Two-mode Dicke model of 20 + 10 qubits

Qubits with Pauli matrices X, Y, Z form groups of N = 20 and 10, and Σₛ sums over group s. They couple to two untruncated modes through q = a + a†, q′ = b + b† and yₛ = ΣₛXᵢ/√Nₛ. In units of a's quantum,
H = a†a + 2.25b†b + Σ₁Zᵢ + 2Σ₂Zᵢ + 0.5qy₁ + 0.2qy₂ − 0.6q′y₁ + 0.3q′y₂.
Enclose the ground energy E over all spin sectors, and ⟨q²⟩.

Bounds and percentage ranges are rounded outwards (lower ends down, upper ends up), and product states' energies are rounded up. Gaps and percentage errors come from the printed numbers.

With |A|² = A†A, a†a = |a − a†|²/4 + q²/4 − 1/2, so the commuting coordinates x = (q, q′, y₁, y₂) have the potential xᵀKx/4, with K = [1, 0, 1, 0.4; 0, 2.25, −1.2, 0.6; 1, −1.2, 0, 0; 0.4, 0.6, 0, 0]. The qubits' splittings are Δ = 2, 4. If each group were an oscillator (Holstein–Primakoff), the squared frequencies would be the eigenvalues of diag(1, 2.25, 2, 4)(K + diag(0, 0, 2, 4)), so z⁴ − 26.0625z³ + 177.9525z² − 314.965z + 53.3952 = 0 and z ≈ 0.189, 2.43, 7.10, 16.3. The unrounded roots estimate E as (Σ√z − 9.25)/2 − 40 ≈ −40.2742. A product state with ⟨X⟩ = 0, 0, and each mode in its best Gaussian state, gives E ≤ −40.0000. Ritz's method on 18480 permutation-symmetric states about it gives E ≤ −40.2637, a gain of C ≈ 0.264.

From below, subtract |A|²/4 for one operator A on each mode and each qubit, as if the ground state were a Gaussian in x.
For a: A = (a − a†) + 0.804q + 0.072q′ + 0.405y₁ + 0.079y₂. Its commutator leaves (0.804 − 1)/2 = −0.098.
For b: A = 1.5(b − b†) + 0.108q + 1.419q′ − 0.472y₁ + 0.146y₂. Its commutator leaves (2.1285 − 2.25)/2 = −0.06075.
For a qubit of group 1: A = −icY + 1.433(X − y₁/√20) + (0.56q − 0.435q′ + 1.289y₁ + 0.008y₂)/√20. Its own X has the weight 1.433 + (1.289 − 1.433)/20 = 1.4258, so c = 2/1.4258 ≈ 1.40272 makes the commutator supply Z. In the sum over the group, Σ(X − y/√N)² = N − y² and its cross terms cancel, so the group costs 20(c² + 1.433²)/4 ≤ 20.1056.
For a qubit of group 2: A = −icY + 2.002(X − y₂/√10) + (0.158q + 0.195q′ + 0.012y₁ + 1.994y₂)/√10. Its own X has the weight 2.002 + (1.994 − 2.002)/10 = 2.0012, so c = 4/2.0012 ≈ 1.9988, and the cost is 10(c² + 2.002²)/4 ≤ 20.0081.
Let W's rows be the linear forms in x that end each A. What is left of K is
K + diag(0, 0, 1.433², 2.002²) − WᵀW = [0.003356, 0.00165, 0.00162, 0.001184; 0.00165, 0.004005, −0.001017, 0.001788; 0.00162, −0.001017, 0.005015, 0.002677; 0.001184, 0.001788, 0.002677, 0.004347].
That is positive semidefinite, with the nonzero pivots 0.0034, 0.0032, 0.0032, 0.0010, so E ≥ −0.098 − 0.06075 − 20.1056 − 20.0081 = −40.27245.

With more digits, and with parts of W left out:
restriction | lower bound | gap/C | time
no x in the modes' A (adiabatic) | −41.626 | 5.2 | 20 ms
W diagonal | −41.734 | 5.6 | 10 ms
no q or q′ in the qubits' A | −40.631 | 1.4 | 10 ms
no y in the modes' A | −40.440 | 0.67 | 10 ms
no restriction | −40.2680 | 0.016 | 20 ms
The oscillator estimate is too low by 2.3% to 4.0% of C.

Re-optimized squares give H + 0.05q² ≥ −40.1919 and H − 0.01q² ≥ −40.286. Subtracting E ≤ −40.2637 and dividing shows 1.436 ≤ ⟨q²⟩ ≤ 2.23 in the ground state, where a's vacuum has 1.

With one thing changed, and C taken afresh in each row:
change | product state's ⟨X⟩ | its energy | oscillator estimate | E | gap/C
mode–qubit couplings × 0.25 | 0, 0 | −40.0000000 | −40.0120707 | [−40.0120671, −40.0120642] | 2.4e-4
× 0.5 | 0, 0 | −40.000000 | −40.050546 | [−40.050460, −40.050417] | 8.5e-4
× 0.75 | 0, 0 | −40.00000 | −40.12486 | [−40.12420, −40.12382] | 0.0031
× 1.5 | 0.841, 0.065 | −43.904 | unstable | [−44.303, −44.043] | 1.9
× 2 | 0.953, 0.156 | −56.018 | unstable | [−56.357, −56.141] | 1.8
each N × 4 | 0, 0 | −160.0000 | −160.2742 | [−160.2726, −160.2711] | 0.0055
each N × 20 | 0, 0 | −800.00000 | −800.27418 | [−800.27386, −800.27354] | 0.0012